Zero-point energy of AlF₂⁺ with the exact kinetic energy

In AlF₂⁺, let ρ₁ and ρ₂ be the vectors from the central Al to the two F atoms, in units of 1.592 Å, and θ the angle between them. Put uᵢ = 1/|ρᵢ|, zᵢ = 1 − uᵢ and d = cos θ + 1. With the commonest isotopes and the centre of mass removed, in cm⁻¹,

H = −0.3501(∇₁² + ∇₂²) − (0.4965∇₁ + 0.4965∇₂)² + V₁ + V₂ + 0.3501(u₁² + u₂²)(14300d + 6400d²) + W,
Vᵢ = 400000zᵢ² − 361000zᵢ³ + 5000000zᵢ⁶,
W = 9100z₁z₂.

The potential was fitted to B3LYP/def2-TZVPP gradients near equilibrium, except for the sixth powers, which were added to keep each Vᵢ above most of its quadratic term. The rounded numbers define H. Bound the lowest of its levels E₀ ≤ E₁ ≤ … with zero angular momentum and no exchange symmetry imposed. All claims are about this model, not about experiment.

Bounds, including any figure marked "at least", are rounded outwards (lower ones down, upper ones up), and the coefficients of inequalities in the safe direction. Gaps and percentages come from the printed bounds.

Three steps lead to a solvable operator below H. The term with the sum of gradients is the central Al atom's kinetic energy, which is nonnegative and is dropped. By Sturm's theorem Vᵢ ≥ 328000zᵢ². And completing squares, 9100z₁z₂ ≥ −4550(z₁² + z₂²).

At zero angular momentum ψ depends only on the lengths ρᵢ and on c = cos θ, and on ρ₁ρ₂ψ each −∇ᵢ² acts as −∂²/∂ρᵢ² + uᵢ²L², with L² = −∂_c(1 − c²)∂_c. What is left therefore separates, since both bonds see the same angular operator L² + 14300d + 6400d². Its lowest levels λ are at least 169.05, 508.93 and 850.38, as found in Legendre polynomials with the potential among high degrees replaced by its minimum.

Each bond is then a Kratzer problem k(−∂²/∂ρ² + λu²) + Dz², with levels D(1 − g/n²) for g = D/k and n = v + ½ + √(g + λ + ¼), v = 0, 1, …. For Al–F, k = 0.3501 and D = 328000 − 4550 = 323450, so g ≈ 923879 and the lowest has n − √g ≈ 0.588064 and an energy of at least 395.41. Adding the two bonds' energies at the same λ, for quanta (v₁, v₂, angular), gives E₀ ≥ 790.82 from (0, 0, 0), E₁ ≥ 1028.26 from (0, 0, 1), E₂ ≥ 1266.62 from (0, 0, 2) and E₃ ≥ 1461.57 from (0, 1, 0) (200 ms).

That bound on E₀ is 345 under the best upper bound below, or 30% of E₀. In the best trial state below (uncertified), the central atom's kinetic energy accounts for 222 of it, the lowered stretching curves for 84 and the cross terms for 4; the other 35 is gained by relaxing the state.

Temple's inequality needs a bound on E₁ above E₀ ≈ 1135.3, and 1028.26 is below it. Call the separable operator H₀. The levels of H₀ + t(H − H₀) rise with t, so a lower bound at one t holds at all larger t, and for H. If at some t a level's Ritz value is under the known bound on the next, Lehmann's method bounds that level and all lower ones from below. Starting from the separable state (0, 0, 2), with 520 functions (25 s):

t | known | Ritz value of the level beneath, at this t | new bounds
0.42 | E₂ ≥ 1266.62 | 1245.1 | E₁ ≥ 1245

Now take ρ₁^819.9 exp(−819ρ₁) ρ₂^819.9 exp(−819ρ₂) (1 − cos θ)^108 times a polynomial in ρ₁, ρ₂ and cos θ. All integrals are rational multiples of its norm (3.5 s). The Ritz energy ε is an upper bound, and with E₁ ≥ 1245 and the variance σ², Temple's lower bound is ε − σ²/(1245 − ε), provided that the denominator is positive.

degree | functions | ε | σ² | Temple's bound | gap/E₀
0 | 1 | 1158.5 | 42680 | 665.0 | 43%
2 | 10 | 1137 | 2351 | 1114 | 2.0%
4 | 35 | 1135.37 | 106.4 | 1134.39 | 0.086%
6 | 84 | 1135.344 | 4.634 | 1135.301 | 0.0038%
8 | 165 | 1135.3432 | 0.1858 | 1135.3414 | 0.00016%
10 | 286 | 1135.34314 | 0.006503 | 1135.34307 | 6.2×10⁻⁶%

So 1135.34307 ≤ E₀ ≤ 1135.34314 for AlF₂⁺. The harmonic frequencies of this H are 1154.84, 752.68, 183.76 and 183.76, and half their sum, 1137.52, is too high by at least 2.1. The best state has ⟨zᵢ⟩ = 0.00221 and ⟨d⟩ = 0.0091, uncertified.

Gaps and ratios use the printed bounds unless stated. Intermediate decimals and uncertified values are each rounded from full precision, but the half sum and the gain from relaxing use the printed ones. The final lower bound is the row of degree 10.